A trapped atom with Weyl spin–orbit coupling

A spin-½ particle in three continuum dimensions has H = ½p² + ½r² + 0.25σ·p − 0.2σ·L, with Pauli matrices σ and ħ = m = 1. Enclose E, the third level of total angular momentum J = 3/2.

Bounds, including intermediate ones, are rounded outwards (lower ones down, upper ones up). Relative gaps and percentages come from the printed numbers.

The oscillator states (n, ℓ) in this sector have ℓ = 1 or 2, and energy 2n + ℓ + 3/2. On them σ·L = 1 and −3. The term in σ·p joins (n, 1) to (n, 2), with the squared element 0.0625(n + 5/2), and (n, 2) to (n + 1, 1), with 0.0625(n + 1). The sector is a chain with energies aᵢ and bonds bᵢ from i to i + 1:
i | n, ℓ | aᵢ | bᵢ²
0 | 0, 1 | 2.3 | 5/32
1 | 0, 2 | 4.1 | 0.0625
2 | 1, 1 | 4.3 | 7/32
3 | 1, 2 | 6.1 | 0.125
4 | 2, 1 | 6.3 | 9/32
5 | 2, 2 | 8.1 | 0.1875
6 | 3, 1 | 8.3 | 0.34375
7 | 3, 2 | 10.1 | 0.25

Cutting the chain gives upper bounds. For lower bounds, Cauchy–Schwarz trades each bond b of the tail for shifts −w and −b²/w of its two sites. If the tail then stays above ε, there are at most as many levels below ε as negative pivots dᵢ = aᵢ − ε − bᵢ²/dᵢ₊₁.

Keep 3 sites, with w alternating between 0.14 and 0.072 from b₂ on. Site 3 becomes 6.1 − 0.072 − (7/32)/0.14 ≥ 4.465, and site 4 becomes 6.3 − 0.14 − 0.125/0.072 ≥ 4.423. Every two sites these rise by 1.6 and 1.1. At ε = 4.416:
  d₂ = −0.116 − 0.14 ≈ −0.256
  d₁ = −0.316 + 0.0625/0.256 ≈ −0.07186
  d₀ = −2.116 + (5/32)/0.07186 ≈ 0.058
With two negative pivots, E ≥ 4.416. The plain cut at ε = 4.494 has
  d₂ = −0.194
  d₁ = −0.394 + 0.0625/0.194 ≈ −0.07184
  d₀ = −2.194 + (5/32)/0.07184 ≈ −0.019
With three negative pivots, E ≤ 4.494.

Keep 6 sites, with w alternating between 0.05 and 0.062 from b₅ on. Site 6 becomes 8.3 − 0.062 − 0.1875/0.05 ≥ 4.4880000, and site 7 becomes 10.1 − 0.05 − 0.34375/0.062 ≥ 4.5056451. Every two sites these rise by 0.75 and 0.99. At ε = 4.4190472:
  d₅ = 3.6809528 − 0.05 ≈ 3.630953
  d₄ = 1.8809528 − (9/32)/3.630953 ≈ 1.8034938
  d₃ = 1.6809528 − 0.125/1.8034938 ≈ 1.611642886
  d₂ = −0.1190472 − (7/32)/1.611642886 ≈ −0.2547782617
  d₁ = −0.3190472 + 0.0625/0.2547782617 ≈ −0.073735847
  d₀ = −2.1190472 + (5/32)/0.073735847 ≈ 0.0000035
With two negative pivots, E ≥ 4.4190472. The plain cut at ε = 4.4190489 has
  d₅ = 3.6809511
  d₄ = 1.8809511 − (9/32)/3.68095 ≈ 1.804544
  d₃ = 1.6809511 − 0.125/1.804544 ≈ 1.6116815
  d₂ = −0.1190489 − (7/32)/1.6116815 ≈ −0.25477671
  d₁ = −0.3190489 + 0.0625/0.25477671 ≈ −0.07373605
  d₀ = −2.1190489 + (5/32)/0.07373605 ≈ −0.0000040
With three negative pivots, E ≤ 4.4190489.

In exact arithmetic, with gaps relative to the oscillator energy 1:
sites | first w | lower | upper | relative gap | seconds
3 | 0.14 | 4.416 | 4.494 | 0.078 | 0.03
4 | 0.07 | 4.4190 | 4.4217 | 0.0027 | 0.03
5 | 0.078 | 4.41904 | 4.41916 | 1.2e-4 | 0.03
6 | 0.05 | 4.4190472 | 4.4190489 | 1.7e-6 | 0.03
8 | 0.043 | 4.41904728796 | 4.41904728816 | 2.0e-10 | 0.04

The eigenstate's weights on sites 0 to 5 are about 0.0167, 0.4803, 0.4625, 0.0389, 0.0015 and 3.2e-5 (uncertified). Second-order perturbation theory from site 2 gives 4.3 + 0.0625/0.2 − (7/32)/1.8 ≈ 4.4910, which is above the best upper bound by 7.2% of 1.

The lowest level at four values of J:
J | without σ·p | lower | upper
1/2 | 1.5 | 1.43464 | 1.43465
3/2 | 2.3 | 2.21569 | 2.21570
5/2 | 3.1 | 3.00345 | 3.00346
7/2 | 3.9 | 3.79483 | 3.79484
Of these, J = 1/2 is the lowest.